The two lowest ⁴S levels of Ar¹⁵⁺, by Lehmann's method

Ar¹⁵⁺ has three electrons around a clamped point nucleus of charge Z = 18. In the continuum, H = Σᵢ(pᵢ²/2 − 18/rᵢ) + Σᵢ<ⱼ 1/rᵢⱼ hartree. The sector ⁴S has spin 3/2, L = 0 and even parity, with multiplets at E₁ ≤ E₂ ≤ …. Enclose E₁ and E₂.

Bounds and ranges are rounded outwards (lower ends down, upper ends up), with c and η rounded up. Gaps and the last table's ranges come from the printed numbers.

For a large nuclear charge Z, first-order perturbation theory gives:
order as Z → ∞ | configuration | energy | at Z = 18
1 | 93.8% 1s2s3s and 6.2% 1s2p3p | −(49/72)Z² + 0.3539Z | −214.13
2 | 93.8% 1s2p3p and 6.2% 1s2s3s | −(49/72)Z² + 0.4242Z | −212.86
3 | 97.4% 1s2s4s and 2.6% 1s2p4p | −(21/32)Z² + 0.2909Z | −207.39

Lehmann's method needs a proved count of the ⁴S levels below some ρ. Bazley's inequality 1/r₁₂ ≥ P(P r₁₂ P)⁻¹P gives solvable Hamiltonians below H, where P projects on pairs from a set of hydrogenic and compact Slater-type orbitals. All omitted orbitals of each l are lowered to the first of them (marked ≥) and feel no repulsion, so the lowest state that uses one is infinitely degenerate, and caps every bound.
orbitals | states | cap (core + omitted orbitals) | E₁ ≥ | E₂ ≥ | E₃ ≥
no repulsion | – | – | −220.5 | −220.5 | −212.625
1s–4s, 2p–4p | 16 | ³S + ≥5s at −205.967 | −214.834 | −213.896 | −208.046
1s–5s, 2p–5p + 5 compact | 155 | ³S + ≥6s at −203.688 | −214.322 | −213.264 | −207.579
1s–5s, 2p–5p + 25 compact | 1637 | ³S + ≥6s at −203.669 | −214.277 | −213.112 | −207.513
1s–8s, 2p–5p + 25 compact | 2064 | ³P° + ≥6p at −203.019 | −214.277 | −213.112 | −207.512

From above, 450 Gaussians exp(−Σ aᵢⱼ rᵢ·rⱼ), projected on ⁴S, give E₁ ≤ −214.271180 and E₂ ≤ −213.09762. E₁ and E₂ are at least 1.1 apart; E₂ and E₃ are at least 5.5 apart. So exactly two levels lie below ρ = −207.512.

If (H − x)(H − ρ)/(H + c) is negative on a j-dimensional trial space, with H + c > 0, at least j levels lie between x and ρ. For normalized Ritz vectors ψᵢ with values Uᵢ, the inverse is needed only on Rᵢ = (H − Uᵢ)ψᵢ, and only from above (Goerisch). Split H into kinetic and potential energy, T + V. In this sector H ≥ −214.277, so a dilation gives 0.85T + V ≥ −214.277/0.85. Hence H + c ≥ 0.15(T + 40) for c = 258.1 ≥ 0.15 × 40 + 214.277/0.85. Heat kernels then give a matrix η ≥ ⟨Rᵢ,(T + 40)⁻¹Rⱼ⟩. As (ρ + c)/0.15 ≤ 338, level i loses about 338ηᵢᵢ/(ρ − Uᵢ) while that is well below the spacings. Otherwise a higher vector's loss can drag down the levels beneath it. The proved bounds solve the whole 2×2 problem, in ball arithmetic.
10 Gaussians (1.4 s): U = −213.878, −207.126. The last isn't below ρ, so this count gives no lower bound.
30 Gaussians (3.9 s):
  U₁ = −214.219, ‖R₁‖² = 6450, η₁₁ = 0.0375, proved E₁ ≥ −217.62
  U₂ = −212.971, ‖R₂‖² = 6490, η₂₂ = 0.0794, proved E₂ ≥ −215.79
80 Gaussians (7.7 s):
  U₁ = −214.267, ‖R₁‖² = 1420, loss ≈ 338 × 0.00314/6.76 = 0.16, proved E₁ ≥ −214.430
  U₂ = −213.089, ‖R₂‖² = 2500, loss ≈ 338 × 0.00744/5.58 = 0.45, proved E₂ ≥ −213.528
200 Gaussians (24 s):
  U₁ = −214.2709, ‖R₁‖² = 432, loss ≈ 338 × 2.50×10⁻⁴/6.76 = 0.013, proved E₁ ≥ −214.2835
  U₂ = −213.0971, ‖R₂‖² = 739, loss ≈ 338 × 5.24×10⁻⁴/5.59 = 0.032, proved E₂ ≥ −213.1288
450 Gaussians (120 s):
  U₁ = −214.271180, ‖R₁‖² = 220, loss ≈ 338 × 1.82×10⁻⁵/6.76 = 9.1×10⁻⁴, proved E₁ ≥ −214.272085
  U₂ = −213.09762, ‖R₂‖² = 233, loss ≈ 338 × 5.62×10⁻⁵/5.59 = 0.0034, proved E₂ ≥ −213.10103

Lower bounds with 450 Gaussians, and gaps relative to binding energies of about 15.1 and 13.9:
method | E₁ | E₂
comparison Hamiltonian | −214.277 (0.039%) | −213.112 (0.10%)
Lehmann without the weight 1/(H + c) | −255.0 (270%) | −246.8 (242%)
one vector, ρ = the next comparison level | −214.27569 (0.030%) | −213.10103 (0.025%)
one vector, ρ = the bound just proved for the level above | −214.27565 (0.030%) | −213.10103 (0.025%)
both vectors together | −214.272085 (0.0060%) | −213.10103 (0.025%)
For E₁, moving ρ from −213.112 to −207.512 by including the higher vector narrows the gap by a factor of 5.0.

The ⁴S continuum starts at the lowest ³S level of Ar¹⁶⁺, which a separate calculation puts in [−199.16502, −199.16497]. The best enclosures follow, with each binding energy also written as 128/ν². The last two columns are the trial states', and uncertified.
i | Eᵢ | Eᵢ − E₁ | binding | ν | ⟨Σrᵢ⟩ | repulsion
1 | [−214.272085, −214.271180] | 0 | [15.10616, 15.10712] | [2.910811, 2.910905] | 1.22 | 6.086
2 | [−213.10103, −213.09762] | [1.1701, 1.1745] | [13.9326, 13.9361] | [3.03064, 3.03103] | 1.14 | 7.166